Weighted clusters for the spin-1/2 ring-exchange model on the square-kagome lattice with the diagonals of its squares, J = (1, 1, 1), K = 1

Spins 1/2 sit on the infinite square-kagome lattice with the diagonals of its squares. Its 2D cell has six sites (A1 to A4, B1, B2), and B2(−1,0) is B2 shifted by (−1,0) cells. Each cell's 14 bonds form three symmetry classes:
class 1, J₁ = 1: A1–B1, A1–B2(−1,0), A2–B1(0,−1), A2–B2, A3–B1(0,−1), A3–B2(−1,0), A4–B1, A4–B2 (making a connected net)
class 2, J₂ = 1: A1–A3, A1–A4, A2–A3, A2–A4 (making squares)
class 3, J₃ = 1: A1–A2, A3–A4 (diagonals, making dimers)
H = Σ J Sᵢ·Sⱼ + K Σ R counts each bond once, with K = 1 and ħ = 1. Each cell has a term R on the ring A1–A3–A2–A4. It is the cyclic permutation of the four spins plus its inverse. Bound the ground-state energy per site, e.

Bounds are rounded outwards (lower ones down, upper ones up). Unless stated otherwise, gaps and percentages come from the printed numbers.

Let c₁, c₂, c₃ be the means of ⟨S·S⟩ over each class and r that of ⟨R⟩ over the rings. Then e = (4/3)c₁ + (2/3)c₂ + (1/3)c₃ + (1/6)r. One bond has S·S = −3/4, 1/4 at total spin 0, 1, with levels −0.75, 0.25. R lies between −2 and 2. Term by term, e ≥ −(7/3) × 0.75 − (1/6) × 2 > −2.0834.

Any state bounds e from above. These repeat a unit along the given cell vectors, perhaps with commuting or disjoint gates on top, so that interval arithmetic can evaluate them on the infinite lattice.
optimized unit | repeated by | e ≤
twelve unentangled spins | (1,1) (1,−1) | −0.4023
one 12-site cluster | (1,1) (1,−1) | −0.6969
one 12-site cluster joined by three 4-site gates | (1,1) (1,−1) | −0.7156

For Anderson's cluster bound, spread one cell's total couplings, 8 for c₁, 4 for c₂, 2 for c₃ and 1 for r, over the matching terms in a cluster, to make an operator W. Averaged over its symmetry copies, ⟨W⟩ = 6e in the ground state, so e ≥ λ/6 for its lowest eigenvalue λ. The weights can be tuned, and other terms added with weights that cancel over equivalent places, since neither changes that average. These are six of 46 clusters tried with tuned weights, each the best trade-off of bound and simplicity in its size range, except IV, picked as a weaker contrast:
I, a tetrahedron with three of its four neighbours: A1, A2, A3, A4, B1(0,−1), B2, B2(−1,0)
II, a class-1 bond with its six neighbours and one further site: A1, B1, A4, A3, A2, B2(−1,0), A3(0,1), A2(0,1), B1(0,−1)
III, a triangle with four of its six neighbours and four further sites: A1, A4, B1, A2, A3, B2, B2(−1,0), A1(1,0), A4(−1,0), A2(−1,0), A3(1,0)
IV, B1 with its four neighbours and six further sites: B1, A1, A4, A2(0,1), A3(0,1), A2, A3, A1(0,1), A4(0,1), B1(0,1), B1(0,−1)
V, B1 with its four neighbours and eight further sites: B1, A1, A4, A2(0,1), A3(0,1), A2, A3, A1(0,1), A4(0,1), B2, B2(−1,0), B2(0,1), B2(−1,1)
VI, B1 with its four neighbours and ten further sites: B1, A1, A4, A2(0,1), A3(0,1), A2, A3, A1(0,1), A4(0,1), B1(0,1), B1(0,−1), B2, B2(−1,0), B2(0,1), B2(−1,1)

The table has certified lower bounds on e, with the number of free weights in brackets. The gap is from a row's best bound to the best trial state's energy, relative to 0.7573, that state's depth below the infinite-temperature energy 1/24.
cluster | sites | bonds by class | equal weights | tuned weights | added pair terms | added four-site terms | gap | seconds
I | 7 | 6+4+2 | −0.8201 | −0.7894 (4) | −0.7894 (6) | −0.7894 (30) | 9.7% | <0.1
II | 9 | 8+5+2 | −0.8146 | −0.7739 (12) | −0.7718 (23) | not run | 7.4% | 0.2
III | 11 | 10+6+2 | −0.8358 | −0.7733 (7) | −0.7711 (15) | not run | 7.3% | 0.5
IV | 11 | 8+8+4 | −0.8631 | −0.8154 (3) | −0.8154 (4) | −0.7605 (13) | 5.9% | 0.4
V | 13 | 12+8+4 | −0.8110 | −0.7713 (4) | −0.7693 (6) | not run | 7.1% | 0.7
VI | 15 | 16+8+4 | −0.7692 | −0.7610 (5) | −0.7467 (10) | not run | 4.1% | 10
On VI, tuned weights close 15% of the gap from −0.7692 and added pair terms 27%.

Number the sites of VI from 1 to 15. Each row's terms share its weight evenly.
for | terms | equal weight | mean in a ground state of that W | tuned weight
c₁ | 1–2, 1–3, 1–4, 1–5 | 2 | −0.202 | 3.6
c₁ | 2–13, 3–12, 4–14, 5–15 | 2 | −0.275 | 1.9
c₁ | 6–11, 7–11, 8–10, 9–10 | 2 | −0.256 | 1.5
c₁ | 6–12, 7–13, 8–15, 9–14 | 2 | −0.297 | 1
c₂ | 2–3, 4–5 | 1 | −0.089 | 1.6
c₂ | 2–7, 3–6, 4–9, 5–8 | 2 | −0.019 | 1.7
c₂ | 6–7, 8–9 | 1 | −0.032 | 0.7
c₃ | 2–6, 3–7, 4–8, 5–9 | 2 | −0.460 | 2
r | 2–7–6–3, 8–5–4–9 | 1 | −1.476 | 1
Equal weights let c₁ be −0.297 on 6–12 but −0.202 on the equivalent 1–2. Tuning gives these two terms the weights 0.25 and 0.90, and both means become −0.238 in a mixture of the tuned W's lowest states. For total Sᶻ = 1/2, 3/2, 5/2, 7/2, 9/2, W's lowest levels are −4.5659, −4.4310, −4.2963, −3.9696, −2.9301, and no other sector goes below the least of them. With these rounded weights, interval Cholesky factorization proves W ≥ −4.5660, so e ≥ −0.7610.

That optimum still tells apart operators that the lattice makes equivalent. Added terms equalize the sets (a) and (b) in turn, each the best of up to four tried, using four of the five further free weights.
set | added terms | mean just before its turn | weight
(a) | S·S on 1–10, 1–11 | −0.257 | 0.45
(a) | S·S on 12–13, 14–15 | −0.534 | −0.45
(b) | S·S on 1–6, 1–7, 1–8, 1–9 | 0.140 | 0.14
(b) | S·S on 2–11, 3–11, 4–10, 5–10 | 0.148 | 1.29
(b) | S·S on 2–12, 3–13, 4–15, 5–14 | 0.133 | −1.24
(b) | S·S on 6–13, 7–12, 8–14, 9–15 | 0.144 | −0.19
The nine earlier weights are now 3.38, 1.67, 1.96, 0.99, 0.88, 2.01, 1.11, 2, 1. With this rounding, W ≥ −4.4813, so e ≥ −0.7469, a gain of 0.0141. With unrounded weights, the two steps bring 89% and 11% of the gain. The table's −0.7467 comes from a separate certificate, with all ten free weights tuned to seven decimals.

The best lower bound is the table's entry for VI with added pair terms, whose certificate isn't printed. So −0.7467 ≤ e ≤ −0.7156, which is 0.3133 to 0.3444 below the unentangled state's −0.4023. Diagonalizing 12 sites with periods (1,1) (1,−1) gives an uncertified −0.7597, which the lower bound rules out for the infinite lattice.
uncertified mean | optimum of cluster VI | best trial state | difference × coefficient in e
c₁ | −0.2241 | −0.1862 | 0.0505
c₂ | −0.0275 | −0.0160 | 0.0077
c₃ | −0.5235 | −0.5812 | −0.0192
r | −1.5301 | −1.5781 | −0.0080
The last column adds up to 0.0310, which differs from cluster VI's gap of 0.0311 owing to rounding.

Retuning cluster V, without added terms, at other values of K gives these bounds, beside its uncertified means:
K | e ≥ | c₁ | c₂ | c₃ | r
0.25 | −0.5976 | −0.28 | −0.02 | −0.48 | −1.22
0.5 | −0.6510 | −0.27 | −0.02 | −0.50 | −1.34
0.75 | −0.7092 | −0.26 | −0.03 | −0.51 | −1.45
1.25 | −0.8366 | −0.23 | −0.03 | −0.52 | −1.60
1.5 | −0.9045 | −0.22 | −0.04 | −0.52 | −1.66
2 | −1.0469 | −0.20 | −0.05 | −0.47 | −1.76
Used as a trial state at another K, the original ground state has energy e + ((1/6)r)(K − 1), which can't be below that row's bound. Since e ≤ −0.7156, K = 2 gives r ≥ (−1.0469 + 0.7156)/(1/6) ≥ −1.988 and K = 0.25 gives r ≤ (−0.5976 + 0.7156)/(−0.125) ≤ −0.944.